Moment bounds for a ligand-bridged chain of ions of spin 1/2, 3/2 and 1/2, with a hole

The cluster has seven orbitals and eight electrons, with model parameters in eV:
- ions A and C: orbital d₁ at ε = −3; U = 8
- ligands L and M: orbital p at ε = 0; no interaction
- ion B: orbitals d₁, d₂ and d₃ at ε = −15; U = 8, J = 1
Each atom has Σ εᵢnᵢ + U Σ nᵢ↑nᵢ↓, plus Kanamori's (U − 5J/2)nᵢnⱼ − 2J Sᵢ·Sⱼ + J(c†ᵢ↑c†ᵢ↓cⱼ↓cⱼ↑ + h.c.) for each pair of its orbitals. The hopping −t Σσ (c†ᵢσ cⱼσ + h.c.) has t = 1.2 for A(d₁)–L(p), B(d₁)–L(p), B(d₁)–M(p) and C(d₁)–M(p).

E(S) is this finite model's lowest energy with total spin S, measured from −36 eV, the rounded minimum without hopping. Do high-degree operators on single atoms or bilinears between atoms give the better lower bound?

Bounds are rounded outwards (lower ones down, upper ones up). Gaps and percentages come from the printed numbers, and those marked ≤ are rounded up.

Writing n(s) for n electrons with spin s, the interacting atoms have these lowest energies at and near their fillings:
- A and C: 0(0) at 0; 1(1/2) at −3; 2(0) at 2
- B: 2(0) at −23; 2(1) at −25; 3(1/2) at −27; 3(3/2) at −30; 4(0) at −23; 4(1) at −25

Without hopping, a lowest state has 1(1/2) on A, 1(1/2) on L, 3(3/2) on B, 2(0) on M and 1(1/2) on C, at −3 − 30 − 3. With it, numerical eigenvectors give E(0) ≤ −1.7325, E(1) ≤ −2.2957, E(2) ≤ −2.2567 and E(3) ≤ −0.7511. For certified lower bounds we minimize ⟨H⟩ over symmetric moments that make ⟨X†Y⟩ positive semidefinite for X and Y in one list for the whole cluster, in a state annihilated by Σnᵢ − 8, by the total Sᶻ − S and S⁺, and by operators that lead to an impossible sector. The list always has 1, c, c† and the bilinears within each atom.

One route adds the bilinears between atoms, which gives the D, Q and G conditions. The other makes each interacting atom's density matrix positive, and adds the spin-½ parts of its cubic operators c†cc and quintic ones c†c†ccc, with adjoints, in which just one orbital, a hopping one, appears an odd number of times. For example, with B's orbitals numbered in order, the commutator of c₁↑ with that atom's energy is −15c₁↑ + 8n₁↓c₁↑ + 5n₂↑c₁↑ + 6n₂↓c₁↑ − S⁻₂c₁↓ + c†₁↓c₂↓c₂↑ + 5n₃↑c₁↑ + 6n₃↓c₁↑ − S⁻₃c₁↓ + c†₁↓c₃↓c₃↑. Spin dressing adds Sᶻc↑ + S⁻c↓, with an ion's spin and another atom's hopping electron.

constraints | moments for each S | seconds | E(0) ≥ | E(1) ≥ | E(2) ≥ | gap/|E(1)|
atomic density matrices | 63, 119, 119 | 0.3 | −5.726 | −5.421 | −4.633 | 136%
those + cubic | 80, 153, 153 | 0.5 | −3.067 | −3.043 | −2.623 | 33%
those + cubic + quintic | 110, 213, 213 | 0.8 | −3.064 | −3.041 | −2.616 | 32%
DQG | 138, 319, 319 | 0.8 | −1.855 | −2.3733 | −2.2568 | 3.4%
DQG + atomic density matrices | 157, 357, 357 | 1.5 | −1.847 | −2.3724 | −2.2568 | 3.3%
both routes | 192, 427, 427 | 2.3 | −1.7900 | −2.3639 | −2.2568 | 3.0%
both + spin dressing | 304, 673, 673 | 4.0 | −1.7468 | −2.3302 | −2.2568 | 1.5%

For the triplet, which hopping takes down to −2.30 eV, the atomic route leaves 9.6 times the gap that DQG does. The trial states put the quintet 39 meV above the triplet, and the table proves at least 38.9 meV. These are some uncertified optimal moments for S = 1, each rounded on its own, where a hop is Σσ (c†c + h.c.).

mean of | first row | with cubic | DQG | last row | trial state, symmetrized
electrons in A(d₁) | 1.000 | 1.040 | 1.006 | 1.005 | 1.004
electrons in L(p) | 1.500 | 1.437 | 1.469 | 1.471 | 1.470
electrons in B(d₁) | 1.000 | 1.045 | 1.049 | 1.048 | 1.052
electrons in B(d₂) | 1.000 | 1.000 | 1.000 | 1.000 | 1.000
spin squared on A | 0.750 | 0.672 | 0.674 | 0.672 | 0.670
spin squared on B | 3.661 | 3.434 | 3.422 | 3.424 | 3.427
hop A(d₁)–L(p) | 1.252 | 1.136 | 0.879 | 0.886 | 0.893
hop L(p)–B(d₁) | 1.044 | 0.818 | 0.782 | 0.767 | 0.761
spin product of A and B | −0.670 | −0.487 | −0.342 | −0.333 | −0.305

Scaling every hopping changes the comparison as follows.

S | factor | E(S) ≤ | with cubic | gap | DQG | gap
0 | 0.25 | −0.1138 | −0.262 | 130% | −0.1358 | 19%
0 | 0.5 | −0.4520 | −0.961 | 113% | −0.5203 | 15%
0 | 2 | −5.7722 | −8.249 | 43% | −5.913 | 2.4%
0 | 4 | −16.9204 | −19.920 | 18% | −17.049 | 0.76%
1 | 0.25 | −0.1709 | −0.2607 | 53% | −0.1859 | 8.8%
1 | 0.5 | −0.6528 | −0.956 | 46% | −0.6969 | 6.8%
1 | 2 | −7.1109 | −8.195 | 15% | −7.1729 | 0.87%
1 | 4 | −19.0373 | −19.801 | 4.0% | −19.0640 | 0.14%
2 | 0.25 | −0.17300 | −0.2570 | 49% | −0.17301 | ≤0.01%
2 | 0.5 | −0.65682 | −0.903 | 37% | −0.65683 | ≤0.01%
2 | 2 | −6.59747 | −6.931 | 5.1% | −6.59749 | ≤0.01%
2 | 4 | −16.56555 | −16.788 | 1.3% | −16.56557 | ≤0.01%